Density-matrix bounds for HCCCHNH as the C1–C2 bond stretches, (4e, 4o)

The model geometry is planar Cs, with these bond lengths in Å: C1–N 1.28; C1–C2 1.42; C2–C3 1.20; N–H1 1.02; C1–H2 1.07; C3–H3 1.05. Angles: C1–C2–C3 180°, C2–C3–H3 180°, C2–C1–N 124°, H2–C1–N 117°, H1–N–C1 116°. Dihedral: C2–C1–N–H1 0°. From there C1–C2 is set to r = 1.2, 1.42, 1.7, 2.1, 2.4, 2.8 and 3.5 Å, the pieces moving rigidly. At each point H is the Coulomb Hamiltonian of 4 electrons in the 4 natural orbitals of a ¹A′ CASSCF/cc-pVDZ solution, with 12 inner orbitals (11 a′, 1 a″) kept full. This finite model is defined by its integrals in double precision, and its lower bounds say nothing about the continuum.

Orbitals at 1.42 Å (Cs labels; main atomic weights):
1 (a′): σ(C1–C2); C2 2p 35%, C1 2p 33%, C2 2s 18%
2 (a″): π(C1–N); N 2p 53%, C1 2p 44%
3 (a″): π*(C1–N); C1 2p 50%, N 2p 46%
4 (a′): σ*(C1–C2); C1 2p 27%, C2 2s 27%, C1 2s 21%

E(r) is H's lowest singlet eigenvalue, in millihartree (mEh) from −169.716 hartree. The correlation energy will mean its depth below the restricted Hartree–Fock solution of H that is reached from Φ, the closed-shell determinant of these orbitals with most weight in that state. How do the lower bounds hold up along this path, and do MP2 or coupled cluster fall below them?

Energy bounds are rounded outwards (lower ones down, upper ones up), and MP2, CCSD and CCSD(T) energies towards E. The bounds' gaps, and the percentages that follow, come from the printed numbers, and are rounded up where marked ≤.

⟨H⟩ is linear in the one- and two-electron density matrices (the moments), so its minimum under conditions that every state obeys is a lower bound, here certified in interval arithmetic. The minimizing moments are called the optimum. With annihilators a, occupations n = a†a and their total N, ⟨B†B⟩ ≥ 0 for any linear combination B of monomials aa (D), a†a† (Q) or a†a (G). For aaa (T1) or a†aa (T2), the three-electron terms cancel in ⟨B†B + BB†⟩ ≥ 0. The moments are spin-invariant, and obey the sum rules ⟨X(N − 4)⟩ = ⟨XS_z⟩ = 0 for X = 1 or a†a.

Full CI gives the trial state Ψ (¹A′), which is numerically exact, so the gaps below are the lower bounds' own slack.
r | natural occupations | weight of Φ | correlation energy | E ≤
1.2 Å | 1.99 1.90 0.10 0.00 | 0.95 | 42.5 | 26.818
1.42 Å | 1.99 1.91 0.09 0.01 | 0.95 | 48.2 | −48.133
1.7 Å | 1.97 1.90 0.10 0.03 | 0.94 | 57.0 | −28.687
2.1 Å | 1.92 1.90 0.10 0.08 | 0.91 | 71.9 | 38.500
2.4 Å | 1.90 1.84 0.16 0.10 | 0.87 | 86.5 | 80.632
2.8 Å | 1.90 1.65 0.35 0.10 | 0.78 | 116 | 116.944
3.5 Å | 1.90 1.27 0.73 0.10 | 0.60 | 182 | 138.885

Lower bounds, with each gap as a share of the correlation energy:
r | DQ | DQG | DQG+T1 | DQG+T1+T2
1.2 Å | 19.87 (16%) | 25.890 (2.2%) | 26.812 (0.014%) | 26.817 (≤ 0.0024%)
1.42 Å | −66.44 (38%) | −49.540 (2.9%) | −48.160 (0.056%) | −48.134 (≤ 0.0021%)
1.7 Å | −61.6 (58%) | −30.511 (3.2%) | −28.768 (0.14%) | −28.701 (0.025%)
2.1 Å | −8.0 (65%) | 36.41 (2.9%) | 38.309 (0.27%) | 38.455 (0.063%)
2.4 Å | 33.7 (54%) | 78.53 (2.4%) | 80.398 (0.27%) | 80.586 (0.053%)
2.8 Å | 74.1 (37%) | 114.90 (1.8%) | 116.678 (0.23%) | 116.919 (0.022%)
3.5 Å | 92.7 (25%) | 137.342 (0.85%) | 138.707 (0.098%) | 138.879 (0.0033%)
mean seconds | 0.02 | 0.03 | 0.04 | 0.07

Next is the DQG optimum, uncertified. An eigenvalue is the least value of a condition's mean square over B with coefficients of norm 1 (– if above −10⁻⁵).
r | DQG gap | largest difference from Ψ's occupations | T1 eigenvalue | T2 eigenvalue | gap closed by T1
1.2 Å | 0.928 | 0.0005 | −0.00090 | −0.0016 | 99.4%
1.42 Å | 1.407 | 0.0012 | −0.0019 | −0.0034 | 98%
1.7 Å | 1.824 | 0.0020 | −0.0037 | −0.0065 | 96%
2.1 Å | 2.09 | 0.0024 | −0.0065 | −0.011 | 91%
2.4 Å | 2.102 | 0.0026 | −0.0088 | −0.015 | 89%
2.8 Å | 2.044 | 0.0045 | −0.012 | −0.020 | 87%
3.5 Å | 1.543 | 0.0099 | −0.016 | −0.026 | 88%

At 1.42 Å, Ψ has the leading weights |2200⟩ 0.947, |2020⟩ 0.046, |0202⟩ 0.0050 (digits are occupations of that point's natural orbitals, in order). The DQG optimum violates T1, for example on orbitals 1 [σ(C1–C2)], 2 [π(C1–N)], 3 [π*(C1–N)] and 4 [σ*(C1–C2)]. Take B₁ = a₄↑a₂↓a₂↑ and B₂ = a₃↑a₂↑a₁↓ (braces are anticommutators).
rounded mean of | Ψ | DQG
{B₁†, B₁} = n₂↑n₂↓n₄↑ + (1−n₂↑)(1−n₂↓)(1−n₄↑) = 1 − n₂↑ − n₂↓ − n₄↑ + n₂↑n₂↓ + n₂↑n₄↑ + n₂↓n₄↑ | 0.0512 | 0.0505
{B₂†, B₂} = n₁↓n₂↑n₃↑ + (1−n₁↓)(1−n₂↑)(1−n₃↑) | 0.0005 | 0.0000
{B₁†, B₂} = −[n₂↑ + (1−n₂↑)]a†₂↓a†₄↑a₃↑a₁↓ = −a†₂↓a†₄↑a₃↑a₁↓ | 0.0043 | 0.0061
In the last column B₂ has a mean square of about zero, which by Cauchy–Schwarz leaves no room for such a cross term. For B = B₁ − 6B₂, ⟨B†B + BB†⟩ = 0.0505 + 36×0.0000 − 12×0.0061 = −0.0227, against 0.0176 in Ψ. Alone, this 2×2 block gives E ≥ −49.138, closing 29% of the gap.

That optimum also violates T2, for example on orbitals 1 [σ(C1–C2)], 2 [π(C1–N)], 3 [π*(C1–N)] and 4 [σ*(C1–C2)]. Take B₁ = a†₁↓a₄↓a₂↑ and B₂ = a†₁↓a₃↓a₁↑.
rounded mean of | Ψ | DQG
{B₁†, B₁} = (1−n₁↓)n₂↑n₄↓ + n₁↓(1−n₂↑)(1−n₄↓) = n₁↓ − n₁↓n₂↑ − n₁↓n₄↓ + n₂↑n₄↓ | 0.0513 | 0.0505
{B₂†, B₂} = n₁↑(1−n₁↓)n₃↓ + (1−n₁↑)n₁↓(1−n₃↓) | 0.0005 | 0.0000
{B₁†, B₂} = [(1−n₁↓) + n₁↓]a†₂↑a†₄↓a₃↓a₁↑ = a†₂↑a†₄↓a₃↓a₁↑ | −0.0043 | −0.0061
In the last column B₂ has a mean square of about zero, which by Cauchy–Schwarz leaves no room for such a cross term. For B = B₁ + 6B₂, ⟨B†B + BB†⟩ = 0.0505 + 36×0.0000 − 12×0.0061 = −0.0227, against 0.0177 in Ψ. Alone, this 2×2 block gives E ≥ −49.313, closing 16% of the gap.

At 2.4 Å, where the DQG gap is largest in mEh, Ψ has the leading weights |2200⟩ 0.874, |2020⟩ 0.075, |0202⟩ 0.043. The DQG optimum violates T1, for example on orbitals 1 [π(C1–N)], 2 [σ(C1–C2)], 3 [σ*(C1–C2)] and 4 [π*(C1–N)]. Take B₁ = a₃↓a₃↑a₁↑ and B₂ = a₄↓a₃↑a₂↑.
rounded mean of | Ψ | DQG
{B₁†, B₁} = n₁↑n₃↑n₃↓ + (1−n₁↑)(1−n₃↑)(1−n₃↓) = 1 − n₁↑ − n₃↑ − n₃↓ + n₁↑n₃↑ + n₁↑n₃↓ + n₃↑n₃↓ | 0.1186 | 0.1168
{B₂†, B₂} = n₂↑n₃↑n₄↓ + (1−n₂↑)(1−n₃↑)(1−n₄↓) | 0.0023 | 0.0000
{B₁†, B₂} = [n₃↑ + (1−n₃↑)]a†₁↑a†₃↓a₄↓a₂↑ = a†₁↑a†₃↓a₄↓a₂↑ | −0.0164 | −0.0204
In the last column B₂ has a mean square of about zero, which by Cauchy–Schwarz leaves no room for such a cross term. For B = B₁ + 4B₂, ⟨B†B + BB†⟩ = 0.1168 + 16×0.0000 − 8×0.0204 = −0.0464, against 0.0242 in Ψ. Alone, this 2×2 block gives E ≥ 79.486, closing 45% of the gap.

That optimum also violates T2, for example on orbitals 1 [π(C1–N)], 2 [σ(C1–C2)], 3 [σ*(C1–C2)] and 4 [π*(C1–N)]. Take B₁ = a†₁↑a₄↑a₂↑ and B₂ = a†₄↓a₄↑a₃↓.
rounded mean of | Ψ | DQG
{B₁†, B₁} = (1−n₁↑)n₂↑n₄↑ + n₁↑(1−n₂↑)(1−n₄↑) = n₁↑ − n₁↑n₂↑ − n₁↑n₄↑ + n₂↑n₄↑ | 0.1203 | 0.1168
{B₂†, B₂} = n₃↓n₄↑(1−n₄↓) + (1−n₃↓)(1−n₄↑)n₄↓ | 0.0041 | 0.0000
{B₁†, B₂} = [n₄↑ + (1−n₄↑)]a†₂↑a†₄↓a₃↓a₁↑ = a†₂↑a†₄↓a₃↓a₁↑ | −0.0164 | −0.0204
In the last column B₂ has a mean square of about zero, which by Cauchy–Schwarz leaves no room for such a cross term. For B = B₁ + 4B₂, ⟨B†B + BB†⟩ = 0.1168 + 16×0.0000 − 8×0.0204 = −0.0464, against 0.0547 in Ψ. Alone, this 2×2 block gives E ≥ 79.067, closing 26% of the gap.

At 3.5 Å, Ψ has the leading weights |2200⟩ 0.602, |2020⟩ 0.345, |0202⟩ 0.029. The DQG optimum violates T1, for example on orbitals 1 [π(C1–N)], 2 [σ(C1–C2)], 3 [σ*(C1–C2)] and 4 [π*(C1–N)]. Take B₁ = a₄↓a₄↑a₂↑ and B₂ = a₄↑a₃↓a₁↑.
rounded mean of | Ψ | DQG
{B₁†, B₁} = n₂↑n₄↑n₄↓ + (1−n₂↑)(1−n₄↑)(1−n₄↓) = 1 − n₂↑ − n₄↑ − n₄↓ + n₂↑n₄↑ + n₂↑n₄↓ + n₄↑n₄↓ | 0.374 | 0.370
{B₂†, B₂} = n₁↑n₃↓n₄↑ + (1−n₁↑)(1−n₃↓)(1−n₄↑) | 0.005 | 0.000
{B₁†, B₂} = −[n₄↑ + (1−n₄↑)]a†₂↑a†₄↓a₃↓a₁↑ = −a†₂↑a†₄↓a₃↓a₁↑ | −0.037 | −0.049
In the last column B₂ has a mean square of about zero, which by Cauchy–Schwarz leaves no room for such a cross term. For B = B₁ + 5B₂, ⟨B†B + BB†⟩ = 0.370 + 25×0.000 − 10×0.049 = −0.120, against 0.129 in Ψ. Alone, this 2×2 block, the better of two tried, gives E ≥ 137.566, closing 15% of the gap.

MP2, CCSD (iterated from the CISD amplitudes) and CCSD(T) are floating-point values for the same H, on the restricted Hartree–Fock solution that Φ relaxes to. A value below a lower bound is marked with the first rung that shows it. A ? means that the printed bounds do not decide. Unmarked values lie above E.
r | HOMO–LUMO gap (hartree) | MP2 | CCSD | CCSD(T)
1.2 Å | 0.61 | 44.9 | 26.819 | 26.817 ?
1.42 Å | 0.66 | −28.2 | −48.119 | −48.133 ?
1.7 Å | 0.67 | −4.9 | −28.669 | −28.696 ?
2.1 Å | 0.67 | 70.3 | 38.467 ? | 38.432 < DQG+T1+T2
2.4 Å | 0.55 | 121.0 | 80.499 < DQG+T1+T2 | 80.464 < DQG+T1+T2
2.8 Å | 0.39 | 173.8 | 116.60 < DQG+T1 | 116.55 < DQG+T1
3.5 Å | 0.24 | 222.7 | 138.14 < DQG+T1 | 137.84 < DQG+T1
CCSD(T) is below this H's exact energy at 2.1 Å, 2.4 Å, 2.8 Å and 3.5 Å, at 3.5 Å by at least 138.879 − 137.84 = 1.039 mEh (0.57% of the correlation energy). CCSD is below this H's exact energy at 2.4 Å, 2.8 Å and 3.5 Å, at 3.5 Å by at least 138.879 − 138.14 = 0.739 mEh (0.41% of the correlation energy).

One point's lower bound and another's upper bound enclose E(3.5 Å) − E(1.42 Å), which the trial energies put at 187.018.
conditions | at least | at most | width over that
DQG | 137.342 − (−48.133) = 185.475 | 138.885 − (−49.540) = 188.425 | 1.6%
DQG+T1 | 138.707 − (−48.133) = 186.84 | 138.885 − (−48.160) = 187.045 | 0.11%
DQG+T1+T2 | 138.879 − (−48.133) = 187.012 | 138.885 − (−48.134) = 187.019 | 0.0037%
DQG proves that 1.42 Å is the lowest of these points in this orbital space, whereas DQ cannot rule out 1.7 Å.